Order of two Bloch levels at X in an orthorhombic lattice with space group Pban

A particle in the infinite continuum has H = −∇² + V, with

V = −0.6 C₁ + 0.2 C₂ + 0.4 C₃
C₁ = cos z
C₂ = sin x sin y
C₃ = sin 2x cos y sin 2z

The coordinates are the phases bᵢ·r of the cell's reciprocal basis, so ∇² = ∂x² + 1.5∂y² + 0.5∂z², with energies in units of ħ²b₁²/2m. Reciprocal vectors G = (h, j, l) have integer entries, and |G|² = h² + 1.5j² + 0.5l².

At Bloch vector k = (1/2, 0, 0), sector A is even under (x, y, z) → (−x, −y, −z), and odd under (−x, y + π, z). Sector B is odd under (−x + π, −y + π, z) and (−x + π, y, −z). Bound their lowest levels, E_A and E_B, and Δ = E_B − E_A.

Bounds are rounded outwards (lower ones down, upper ones up), and each term in a sum's upper bound is rounded up. Percentages, and bounds on Δ for this V, come from the printed numbers.

Term by term V ≥ −(0.6×1 + 0.2×1 + 0.4×1) = −1.2, and subdividing the cell proves V ≥ v = −0.897.

Sector A has symmetrized waves of kinetic energy 0.75, 1.75, 2.25, …, of which twelve are needed.

function | kinetic energy t | mean square
f₁ = sin(x/2) sin z | 0.75 | 1/4
f₂ = cos(x/2) cos(y + z) | 2.25 | 1/4
f₃ = cos(x/2) cos(y − z) | 2.25 | 1/4
f₄ = sin(x/2) sin 2z | 2.25 | 1/4
f₅ = cos(3x/2) cos(y + z) | 4.25 | 1/4
f₆ = cos(3x/2) cos(y − z) | 4.25 | 1/4
f₇ = cos(5x/2) cos(y + z) | 8.25 | 1/4
f₈ = cos(5x/2) cos(y − z) | 8.25 | 1/4
f₉ = cos(3x/2) cos(y + 3z) | 8.25 | 1/4
f₁₀ = cos(3x/2) cos(y − 3z) | 8.25 | 1/4
f₁₁ = cos(5x/2) cos(y + 3z) | 12.25 | 1/4
f₁₂ = cos(5x/2) cos(y − 3z) | 12.25 | 1/4

C₁f₁ = (1/2) f₄
C₂f₁ = −(1/4) f₂ + (1/4) f₃ + (1/4) f₅ − (1/4) f₆
C₃f₁ = (1/8) f₅ + (1/8) f₆ − (1/8) f₇ − (1/8) f₈ − (1/8) f₉ − (1/8) f₁₀ + (1/8) f₁₁ + (1/8) f₁₂
Vf₁ = −0.05 f₂ + 0.05 f₃ − 0.3 f₄ + 0.1 f₅ − 0.05 f₇ − 0.05 f₈ − 0.05 f₉ − 0.05 f₁₀ + 0.05 f₁₁ + 0.05 f₁₂

So f₁ has energy θ = 0.75, and squared couplings (after normalization) w₂ = 0.05² = 0.0025, w₃ = 0.05² = 0.0025, w₄ = 0.3² = 0.09, w₅ = 0.1² = 0.01, w₇ = 0.05² = 0.0025, w₈ = 0.05² = 0.0025, w₉ = 0.05² = 0.0025, w₁₀ = 0.05² = 0.0025, w₁₁ = 0.05² = 0.0025 and w₁₂ = 0.05² = 0.0025. W = V − v is nonnegative with mean 0.897 in f₁, so Cauchy–Schwarz gives W ≥ |Wf₁⟩⟨Wf₁|/⟨f₁, Wf₁⟩ (Aronszajn). This rank-one term lifts the lowest level of −∇² + v from −0.147 to at least E, for any E between that and the next level, 0.853, at which Σ w/(t + v − E) ≤ 0.897²/(E + 0.147) − 0.897. At E = 0.62 the left side is 0.095/0.733 + 0.01/2.733 + 0.01/6.733 + 0.005/10.733 ≤ 0.130 + 0.004 + 0.002 + 0.001 = 0.137 and the right is at least 0.152, so E_A ≥ 0.62. V averages 0 in f₄, so f₁ + u f₄ has energy (0.75 − 0.6 u + 2.25 u²)/(1 + u²), and u = 0.19 gives E_A ≤ 0.70.

Sector B starts at t = 0.25, 0.75, 1.75, …, of which eight are needed.

function | t | mean square
g₁ = cos(x/2) − sin(x/2) | 0.25 | 1
g₂ = cos(x/2) cos z − sin(x/2) cos z | 0.75 | 1/2
g₃ = cos(x/2) sin y − sin(x/2) sin y | 1.75 | 1/2
g₄ = cos(3x/2) sin y + sin(3x/2) sin y | 3.75 | 1/2
g₅ = sin(3x/2) sin(y + 2z) + cos(3x/2) sin(y − 2z) | 5.75 | 1/2
g₆ = cos(3x/2) sin(y + 2z) + sin(3x/2) sin(y − 2z) | 5.75 | 1/2
g₇ = sin(5x/2) sin(y + 2z) − cos(5x/2) sin(y − 2z) | 9.75 | 1/2
g₈ = cos(5x/2) sin(y + 2z) − sin(5x/2) sin(y − 2z) | 9.75 | 1/2

C₁g₁ = g₂
C₂g₁ = −(1/2) g₃ + (1/2) g₄
C₃g₁ = (1/4) g₅ − (1/4) g₆ + (1/4) g₇ + (1/4) g₈
Vg₁ = −0.6 g₂ − 0.1 g₃ + 0.1 g₄ + 0.1 g₅ − 0.1 g₆ + 0.1 g₇ + 0.1 g₈

Here θ = 0.25, and w₂ = 0.6²/2 = 0.18, w₃ = 0.1²/2 = 0.005, w₄ = 0.1²/2 = 0.005, w₅ = 0.1²/2 = 0.005, w₆ = 0.1²/2 = 0.005, w₇ = 0.1²/2 = 0.005 and w₈ = 0.1²/2 = 0.005. Now W has mean 0.897, and E = −0.29 lies between −0.647 and −0.147. The sum is 0.18/0.143 + 0.005/1.143 + 0.005/3.143 + 0.01/5.143 + 0.01/9.143 ≤ 1.259 + 0.005 + 0.002 + 0.002 + 0.002 = 1.270, against 0.897²/0.357 − 0.897 ≥ 1.356, so E_B ≥ −0.29. V averages 0 in g₂, so g₁ + u g₂ has energy (0.25 − 0.6 u + 0.375 u²)/(1 + 0.5 u²), and u = 0.81 gives E_B ≤ 0.01.

So far −0.99 ≤ Δ ≤ −0.61, which already puts B lower. Now let P project on a sector's n functions of least kinetic energy, listed above or not. Ritz's upper bound ignores the rest. Schur's lower bound keeps the couplings to them, but lowers V to −0.897 among them. Aronszajn's lowers W = V + 0.897 ≥ 0 to WP(PWP)⁻¹PW, and also bounds the second level, which Temple's inequality needs.

sector | n | Ritz (upper) | Schur | Aronszajn | Temple | (upper − best lower)/splitting | time
A | 1 | 0.75 | 0.61 | 0.63 | −0.42 | 17% | 4 ms
A | 5 | 0.6892 | 0.6819 | 0.6821 | 0.6522 | 1.0% | 5 ms
A | 12 | 0.6860 | 0.6827 | 0.6828 | 0.6622 | 0.46% | 6 ms
A | 32 | 0.68366 | 0.68316 | 0.68316 | 0.67705 | 0.072% | 10 ms
A | 77 | 0.6831994 | 0.6831977 | 0.6831977 | 0.6831660 | 0.00025% | 29 ms
B | 1 | 0.25 | −0.42 | −0.29 | −0.43 | 78% | 4 ms
B | 3 | 0.006 | −0.019 | −0.016 | −0.052 | 3.2% | 4 ms
B | 7 | −0.0058 | −0.0110 | −0.0109 | −0.0331 | 0.74% | 5 ms
B | 17 | −0.0090 | −0.0105 | −0.0105 | −0.0215 | 0.22% | 7 ms
B | 41 | −0.01021 | −0.01036 | −0.01036 | −0.01192 | 0.022% | 13 ms
B | 92 | −0.01034449 | −0.01034503 | −0.01034503 | −0.01035590 | 7.8×10⁻⁵% | 37 ms

Hence −0.69354443 ≤ Δ ≤ −0.69354219, and B is lower. Among all the levels at this k (uncertified), E_A is shared by bands 3 and 4 and E_B is shared by bands 1 and 2.

First-order perturbation theory gives Δ = −0.5. Second order gives 0.75 − 0.095/1.5 − 0.01/3.5 − 0.01/7.5 − 0.005/11.5 ≈ 0.6820 for A, which is provably too low, by about 0.17% of |Δ|. For B it gives 0.25 − 0.18/0.5 − 0.005/1.5 − 0.005/3.5 − 0.01/5.5 − 0.01/9.5 ≈ −0.1176, which is provably too low, by about 15% of |Δ|.

By Hellmann–Feynman, ⟨C⟩ is a level's slope in that term's amplitude. Every term has mean 0 in f₁ and g₁. The means in the converged states are uncertified, and the last column is proved.

term | mean in state A | in state B | Δ without the term
C₁ | 0.19 | 0.65 | [−0.500, −0.499]
C₂ | −0.05 | −0.05 | [−0.694, −0.693]
C₃ | −0.02 | −0.01 | [−0.695, −0.694]